A particle in a wavy disc with the harmonics 4 and 6

A hard wall follows (0.8ρ cos t, ρ sin t), with ρ = 1 − 0.05 cos 4t − 0.05 cos 6t. Bound the lowest eigenvalue λ of the continuum −∇² inside.

Bounds, including those on the sums u and v, are rounded outwards (lower ones down, upper ones up). Percentages come from the printed bounds.

The area is 0.802π, so Faber–Krahn gives λ ≥ 7.210. In polar coordinates, these two sums solve −∇²ψ = k²ψ exactly, for k = 2.71 and 2.8:

u = J₀(2.71r) − 0.4 J₂(2.71r) cos 2θ − 1.5 J₄(2.71r) cos 4θ − 17 J₆(2.71r) cos 6θ
v = J₀(2.8r) − 0.44 J₂(2.8r) cos 2θ − 1.3 J₄(2.8r) cos 4θ − 13 J₆(2.8r) cos 6θ

Along the part of the wall that symmetry doesn't repeat, with each term rounded to three decimals and left out if that gives zero:

t | r, θ | u on the wall | v on the wall
0° | 0.720, 0.0° | 0.252 − 0.137 − 0.047 − 0.018 = 0.050 | 0.215 − 0.157 − 0.045 − 0.016 = −0.003
7.5° | 0.741, 9.3° | 0.220 − 0.134 − 0.041 − 0.012 = 0.033 | 0.182 − 0.154 − 0.040 − 0.011 = −0.023
15° | 0.795, 18.5° | 0.136 − 0.123 − 0.018 + 0.011 = 0.006 | 0.097 − 0.140 − 0.018 + 0.010 = −0.051
22.5° | 0.862, 27.4° | 0.037 − 0.097 + 0.029 + 0.047 = 0.016 | −0.004 − 0.110 + 0.028 + 0.043 = −0.043
30° | 0.918, 35.8° | −0.043 − 0.056 + 0.087 + 0.057 = 0.045 | −0.083 − 0.063 + 0.084 + 0.053 = −0.009
37.5° | 0.949, 43.8° | −0.083 − 0.008 + 0.121 + 0.010 = 0.040 | −0.123 − 0.009 + 0.117 + 0.010 = −0.005
45° | 0.951, 51.3° | −0.086 + 0.040 + 0.111 − 0.052 = 0.013 | −0.126 + 0.045 + 0.107 − 0.048 = −0.022
52.5° | 0.938, 58.5° | −0.069 + 0.082 + 0.069 − 0.078 = 0.004 | −0.110 + 0.092 + 0.067 − 0.071 = −0.022
60° | 0.930, 65.2° | −0.059 + 0.116 + 0.018 − 0.064 = 0.011 | −0.099 + 0.131 + 0.017 − 0.059 = −0.010
67.5° | 0.939, 71.7° | −0.070 + 0.145 − 0.034 − 0.027 = 0.014 | −0.110 + 0.163 − 0.032 − 0.025 = −0.004
75° | 0.963, 77.9° | −0.102 + 0.168 − 0.085 + 0.027 = 0.008 | −0.141 + 0.188 − 0.082 + 0.025 = −0.010
82.5° | 0.989, 84.0° | −0.134 + 0.183 − 0.127 + 0.085 = 0.007 | −0.172 + 0.205 − 0.122 + 0.078 = −0.011
90° | 1.000, 90.0° | −0.147 + 0.188 − 0.144 + 0.112 = 0.009 | −0.185 + 0.210 − 0.139 + 0.102 = −0.012

A fine grid with a bound on the second derivative proves u ≥ 0.0032 and v ≤ −0.0020 on the whole wall. As v(0) = 1, a nodal domain of v lies inside, so λ ≤ 2.8² = 7.84. If u were negative somewhere inside, that nodal domain would have the level 2.71², and so by Faber–Krahn an area of at least 0.7874π. For r ≤ 0.15, |Jₘ(x)| ≤ (x/2)ᵐ/m! gives u ≥ J₀(0.4065) − 0.009 > 0. The remaining area 0.7795π is too small. So u is positive, and by Barta λ ≥ 2.71² = 7.3441. Linear programs for the coefficients, which must leave a margin for the gaps in the grid, give:

highest order | lower | upper | gap/upper | time
0 | 5.7 | 11.2 | 49% | 0.2 s
2 | 6.39 | 8.58 | 26% | 0.3 s
4 | 6.79 | 8.31 | 18% | 0.3 s
8 | 7.39 | 7.80 | 5.3% | 0.5 s
14 | 7.53 | 7.66 | 1.7% | 0.7 s
22 | 7.579 | 7.605 | 0.34% | 0.9 s
34 | 7.583 | 7.601 | 0.24% | 1.3 s

The best lower bound, 7.583, beats Faber–Krahn by 5.2%.